42 particles with the Coulomb repulsion 1/r in a periodic 2D cell

42 identical classical particles lie in a periodic cell of area 42, which is a 1 : √2 rectangle. They and their images interact by v(r) = 1/r, in a uniform neutralizing background. Enclose e₀, the least value of the energy per particle e.

Bounds, including those on the frustration, are rounded outwards (lower ones down, upper ones up) after allowing for numerical error, which can move even a round value. Gaps come from the printed bounds.

The edges are 5.45, 7.707, and the wave exp(2πik·x) with indices (n₁ n₂) has k² = q/59.397, where q = 2n₁² + n₂². Take Ewald's split v = s + w with s = erfc(√π r)/r, and let a hat denote the Fourier transform. Then e = b + ½ Σ s(r) + ½ Σ m ŵ(k). The first sum is over a particle's partners and images, averaged over particles, and the second over k ≠ 0, with m = |Σ exp(2πik·x)|²/1764. The constant is b = [−ŝ(0) − w(0)]/2 = −2. Both sums are nonnegative, so e₀ ≥ −2.0001.

A Bravais lattice fits if its reciprocal basis has integer indices with determinant ±42. The best found are:
basis | q | first three r (partners) | ½ Σ s | ½ Σ m ŵ | e, at most
(3 7) (3 −7) | 67, 67 | 1.062 (4), 1.101 (2), 1.817 (2) | 0.01987666 | 0.01987666 | −1.96024668
(5 3) (4 −6) | 59, 68 | 0.997 (2), 1.07 (2), 1.182 (2) | 0.021953 | 0.021953 | −1.95609
(2 7) (6 0) | 57, 72 | 0.98 (2), 1.101 (2), 1.168 (2) | 0.022554 | 0.022554 | −1.95489
(3 6) (6 −2) | 54, 76 | 0.953 (2), 1.131 (2), 1.175 (2) | 0.024474 | 0.024474 | −1.95105
None of 304 numerical descents beats the first.

Following Delsarte and Yudin, move a function g(x) = Σ g_k cos(2πk·x)/42 from the first sum to the second. Both stay nonnegative if g lies below s summed over images and g_k ≥ −ŵ(k), and the bound rises by [g₀ − g(0)]/2. Linear programs find g, and Taylor bounds on boxes prove the inequality. Gaps are relative to the 0.0398 between b and the upper bound. Unused waves have g_k = 0, so their ½ Σ m ŵ is dropped, which is listed for the best trial on the same scale. The relaxed (dual) optimum can give an unused wave an impossible m ≤ −0.002, and the first with k² < 5.5 is named.
q up to | waves | lower bound | gap | dropped | violated | seconds
19 | 46 | −1.9964 | 91% | 50% | m(3 2) = −0.51 | 0.3
38 | 88 | −1.9848 | 62% | 50% | m(4 3) = −0.49 | 0.4
66 | 146 | −1.9804 | 51% | 50% | m(4 7) = −0.17 | 0.9
132 | 298 | −1.960584 | 0.85% | under 0.1% | m(7 6) = −0.048 | 1.0 (second of two passes)
198 | 442 | −1.96025322 | 0.016% | under 0.1% | – | 2.4 (second of two passes)
297 | 670 | −1.96024695 | 0.00068% | under 0.1% | – | 2.1 (second of two passes)
So −1.96024695 ≤ e₀ ≤ −1.96024668. The smallest gaps also reflect the solver's tolerance, which tightens from row to row.

Some waves of the best certificate, with m averaged over those related by symmetry (uncertified; 0 means zero within the solvers' tolerance):
indices | number | q | k | ŵ | ŵ + g_k | m, relaxed | m, trial
(0 1) | 2 | 1 | 0.130 | 5.74 | 5.77 | 0 | 0
(1 0) | 2 | 2 | 0.183 | 3.52 | 3.54 | 0 | 0
(1 1) | 4 | 3 | 0.225 | 2.55 | 2.57 | 0 | 0
(1 7) | 4 | 51 | 0.927 | 0.0218 | 0.00618 | 0 | 0
(5 1) | 4 | 51 | 0.927 | 0.0218 | 0.00398 | 0 | 0
(3 6) | 4 | 54 | 0.953 | 0.0177 | 0.0029 | 0 | 0
(5 2) | 4 | 54 | 0.953 | 0.0177 | 0.0020 | 0 | 0
(2 7) | 4 | 57 | 0.980 | 0.0144 | 0.0016 | 0 | 0
(4 5) | 4 | 57 | 0.980 | 0.0144 | 0.0013 | 0 | 0
(5 3) | 4 | 59 | 0.997 | 0.0125 | 0.00011 | 0 | 0
(0 8) | 2 | 64 | 1.038 | 0.00893 | 3.0×10⁻⁷ | 0 | 0
(1 8) | 4 | 66 | 1.054 | 0.00781 | 5.2×10⁻⁷ | 0 | 0
(5 4) | 4 | 66 | 1.054 | 0.00781 | 1.1×10⁻⁷ | 0 | 0
(3 7) | 4 | 67 | 1.062 | 0.00731 | 0 | 1 | 1
(4 6) | 4 | 68 | 1.070 | 0.00684 | 2.5×10⁻⁷ | 0 | 0
(2 8) | 4 | 72 | 1.101 | 0.00525 | 2.1×10⁻⁷ | 0 | 0
(6 0) | 2 | 72 | 1.101 | 0.00525 | 0 | 1 | 1
(6 1) | 4 | 73 | 1.109 | 0.00492 | 4.5×10⁻⁷ | 0 | 0
(5 5) | 4 | 75 | 1.124 | 0.00432 | 7.8×10⁻⁷ | 0 | 0
(6 2) | 4 | 76 | 1.131 | 0.00405 | 4.8×10⁻⁷ | 0 | 0

The infinite triangular crystal has e = −1.96051579. This cell provably frustrates it, by between 0.000268 and 0.000270 per particle.